The size of the ground state of a Coulomb-plus-square-root potential for strangeonium, from energies alone

In the continuum in three dimensions, H = −2∇² + V(r), in GeV and GeV⁻¹, for two quarks of mass 0.5, with V(r) = −0.2/r + 0.7√r. Without its wavefunction, bound the ground state's kinetic energy ⟨T⟩, ⟨r²⟩, ⟨1/r⟩, the density at the origin, and the polarizability α, defined by the second-order shift −½αF² under a potential Fz. Each gap is relative to the middle of its interval.

Bounds are rounded outwards (lower ones down, upper ones up), and the least transition energy Δ is rounded down. Gaps and other percentages come from the printed numbers.

Validated node counts give 1.5046229 < E < 1.504623 for the ground state, and put the lowest p level above 1.9425117. So every dipole transition costs at least Δ = 0.437888. The Thomas–Reiche–Kuhn sum Σ(Eₙ − E)|⟨n|z|0⟩|² = 2 then gives ⟨r²⟩ ≤ 6/Δ ≤ 13.703 and ⟨T⟩ ≥ 3Δ/4 ≥ 0.32841 (Bertlmann–Martin).

For any f, the ground-state energy E(δ) of H + δf is concave in δ, with slope ⟨f⟩ at 0. So ⟨f⟩ lies between (E(δ) − E)/δ and (E − E(−δ))/δ, which need only lower bounds on E(±δ) and the upper bound on E. A numerical wavefunction was used to choose the size of δ, but any δ gives valid bounds.

For f = T, which changes the mass:
δ | E(δ) above | lower | E(−δ) above | upper | gap
0.1 | 1.53815 | 0.335 | 1.46807 | 0.366 | 8.8%
0.02 | 1.5115520 | 0.3464 | 1.4975735 | 0.3525 | 1.7%
0.004 | 1.5060182 | 0.3488 | 1.5032228 | 0.3501 | 0.37%

For f = r², H − δf is unbounded below, which gives no upper bound:
δ | E(δ) above | lower
0.002 | 1.530488 | 12.93
0.0004 | 1.5099359 | 13.282
0.00008 | 1.5056916 | 13.357

For f = 1/r:
δ | E(δ) above | lower | E(−δ) above | upper | gap
0.1 | 1.54447 | 0.398 | 1.46362 | 0.411 | 3.2%
0.02 | 1.5126832 | 0.4030 | 1.4965167 | 0.4054 | 0.59%
0.004 | 1.5062386 | 0.40390 | 1.5030053 | 0.40443 | 0.13%

For f = V′ = 0.2/r² + 0.35/√r:
δ | E(δ) above | lower | E(−δ) above | upper | gap
0.1 | 1.531198 | 0.2657 | 1.477662 | 0.2697 | 1.5%
0.02 | 1.5099681 | 0.26725 | 1.4992622 | 0.26804 | 0.30%
0.004 | 1.5056931 | 0.26752 | 1.5035520 | 0.26775 | 0.086%

From ⟨T⟩ ≤ 0.3501, Heisenberg's inequality gives ⟨r²⟩ ≥ 4.5/⟨T⟩ ≥ 12.853, and its Coulomb version gives ⟨1/r⟩ ≤ √(⟨T⟩/2) ≤ 0.41839. The first is exact for a Gaussian and the second for an exponential. At the uncertified true values, ⟨T⟩ ≈ 0.34942, ⟨r²⟩ ≈ 13.378 and ⟨1/r⟩ ≈ 0.40416, these two inequalities miss by 3.7% and 3.4%, while the sum rule misses ⟨r²⟩ by 2.4% and ⟨T⟩ by 6.0%.

Altogether 13.357 ≤ ⟨r²⟩ ≤ 13.703. Since α = 2Σ|⟨n|z|0⟩|²/(Eₙ − E), Cauchy–Schwarz with the sum rule gives α ≥ ⟨r²⟩²/9 ≥ 19.8 (Kirkwood), and replacing each denominator by Δ gives α ≤ 2⟨r²⟩/(3Δ) ≤ 20.9. By Schwinger's identity, |ψ(0)|² = ⟨V′⟩/(8π) is between 0.0106442 and 0.0106535.

The same steps for other parameters, each with its own small δ:
- V = −0.35/r + 0.7√r has Δ = 0.46607 and 0.3495 ≤ ⟨T⟩ ≤ 0.3779, so 11.90 ≤ ⟨r²⟩ ≤ 12.88, which miss the uncertified 12.504 by 4.8% and 3.0%. Concavity gives ⟨r²⟩ ≥ 12.46, so 17.2 ≤ α ≤ 18.5.